First hole band in a continuum model of twisted bilayer MoTe₂ at 3°, with a 20 meV bias

Take a moiré period of 6.7 nm and a mass of 0.6 mₑ, rounded so that a wave p = (h, j), in reciprocal vectors 60° apart, costs 74|p|² = 74(h² + hj + j²) meV. Summing over g = (1, 0), (−1, 1), (0, −1), and with illustrative couplings, one valley's holes see −10 Σ cos(g·r + 75°) + 10 in layer 1 and −10 Σ cos(g·r − 75°) − 10 in layer 2. Tunnelling out of layer 2 multiplies by −6 Σ exp(iq·r), over q = (−1/3, −1/3), (2/3, −1/3), (−1/3, 2/3). Bloch vector k has p = k + G + K in layer 1 and k + G − K in layer 2, with K = (1/3, 1/3). G is any reciprocal vector. With bands E₁(k) ≤ E₂(k) ≤ …, bound the first one's width W and the gap Δ = min E₂ − max E₁, and test whether the band is topological.

Bounds not marked as approximate are rounded outwards (lower ones down, upper ones up), scaled squared distances up and margins down. Percentages and bounds on W and Δ come from the printed numbers.

The potential is at least −31.3 and the tunnelling at most 18 in norm, so H ≥ 74|p|² − 49.3. Using that on the waves beyond a cutoff, in the Schur complement, gives a lower matrix to set against Ritz's. At Γ and ±K, combine each wave with its turns by 120°, which takes (1, 0) to (−1, 1), and by 240°, weighted by 1, ωᵐ and ω²ᵐ, with ω = exp(2πi/3). H conserves this rotation index m, and the waves with |p|² ≤ 1/3 give these small matrices:

k | m | layer: diagonal entry | size of coupling | lowest level ≤ | with more waves
Γ | 0 | 1: 74/3 + 10 − 10 cos 75° ≈ 32.08; 2: 74/3 − 10 − 10 cos 75° ≈ 12.08 | 12 | 6.5 | [5.4, 5.5]
Γ | 1 | 1: 74/3 + 10 − 10 cos 195° ≈ 44.33; 2: 74/3 − 10 − 10 cos 195° ≈ 24.33 | 6 | 22.7 | [19.8, 19.9]
Γ | 2 | 1: 74/3 + 10 − 10 cos 315° ≈ 27.60; 2: 74/3 − 10 − 10 cos 315° ≈ 7.60 | 6 | 6.0 | [5.1, 5.2]
K | 0 | 1: 74/3 + 10 − 10 cos 75° ≈ 32.08; 2: −10 | 6√3 | −12.4 | [−14.3, −14.2]
K | 1 | 1: 74/3 + 10 − 10 cos 315° ≈ 27.60 | – | 27.6 | [25.0, 25.1]
K | 2 | 1: 74/3 + 10 − 10 cos 195° ≈ 44.33 | – | 44.4 | [38.5, 38.6]
−K | 0 | 1: 10; 2: 74/3 − 10 − 10 cos 75° ≈ 12.08 | 6√3 | 0.6 | [−1.1, −1.0]
−K | 1 | 2: 74/3 − 10 − 10 cos 315° ≈ 7.60 | – | 7.6 | [5.8, 5.9]
−K | 2 | 2: 74/3 − 10 − 10 cos 195° ≈ 24.33 | – | 24.4 | [21.2, 21.3]

In the whole zone |k| ≤ 1/√3, and one lower matrix serves for all levels below 27 if the omitted waves lie higher:

waves | omitted waves at least | upper − lower for E₁ and E₂ at the corners
24 | 74(√(13/3) − 1/√3)² − 49.3 ≈ 118 | up to about 0.21
42 | 74(√(19/3) − 1/√3)² − 49.3 ≈ 229 | up to about 0.0019

The rotations and a mirror with complex conjugation leave 1/6 of the zone, a triangle with corners Γ = (0, 0), K′ = (2/3, −1/3) and K = (1/3, 1/3) (K′ is equivalent to −K). Cut it into cells, and let μ ≤ E₁ be the lower matrix's least eigenvalue. For any point c, μ − 74|k − c|² is concave in k, so its least value at the corners bounds the whole cell. With rounded entries, four triangles give E₁ ≥ −14.9:

corners | μ there | c | 74 × squared distance to c | least difference
Γ, (1/3, −1/6), (1/6, 1/6) | 5.1, −1.7, −8.8 | (1/6, 1/6) | 6.2, 6.2, 0 | −8.8
(1/6, 1/6), (1/3, −1/6), K | −8.8, −1.7, −14.3 | (0.33, 0.25) | 3.5, 12.8, 0.6 | −14.9
(1/3, −1/6), (1/2, 0), K | −1.7, −9.0, −14.3 | (0.33, 0.25) | 12.8, 3.7, 0.6 | −14.9
(1/3, −1/6), K′, (1/2, 0) | −1.7, −1.1, −9.0 | (1/2, 0) | 6.2, 6.2, 0 | −9.0

From above, freeze each cell's lowest state at its centre. Its energy is convex in k, so the corners prove E₁ ≤ 6.7:

corners | frozen state's energy there
Γ, (1/6, −1/12), (1/6, 1/6) | 6.7, 2.5, −7.4
(1/6, −1/12), (1/3, −1/6), (1/6, 1/6) | 2.2, 0.5, −6.9
(1/6, 1/6), (1/3, −1/6), K | −8.6, 2.6, −13.6
(1/3, −1/6), K′, K | 1.3, 6.1, −11.2

E₂ is bounded from below like E₁, after adding to the lower matrix a large multiple of the projector on the centre's lowest state, which has rank one. Conversely, E₁ ≤ −14.270 at K, E₁ ≥ 5.117 at Γ and E₂ ≤ 5.475 at Γ, so Δ ≤ 0.358 and W ≥ 19.387. The slack is the distance to that, as a share of it. Now bisect the worst cell repeatedly, each half keeping its parent's bound if that is better. Here the corner values and distances aren't rounded.

triangles, at most | min E₁ ≥ | max E₁ ≤ | min E₂ ≥ | W ≤ | slack | time
4 | −14.8 | 6.7 | 2.8 | 21.5 | 11% | 0.1 s
16 | −14.272 | 5.145 | 4.499 | 19.417 | 0.15% | 0.4 s
64 | −14.272 | 5.145 | 5.474 | 19.417 | 0.15% | 1.0 s

So 19.387 ≤ W ≤ 19.417 and 0.329 ≤ Δ ≤ 0.358 meV. The band is isolated, with Δ/W ≥ 0.016, and has m = 2, 0 and 0 at Γ, K and −K. Up to sign, their sum is the Chern number modulo 3, so it isn't zero.

As the tunnelling varies from its 6 meV, these are the lowest state's m and the least margin by which it lies below the next:

tunnelling | Γ | K | −K
2 | 2, by 4.3 | 0, by 38 | 0, by 0.58
5 | 2, by 1.5 | 0, by 39 | 0, by 5.3
12 | 0, by 7.1 | 0, by 41 | 0, by 16
30 | 0, by 27 | 0, by 50 | 0, by 38

So bands 1 and 2 touch at Γ between 5 and 12.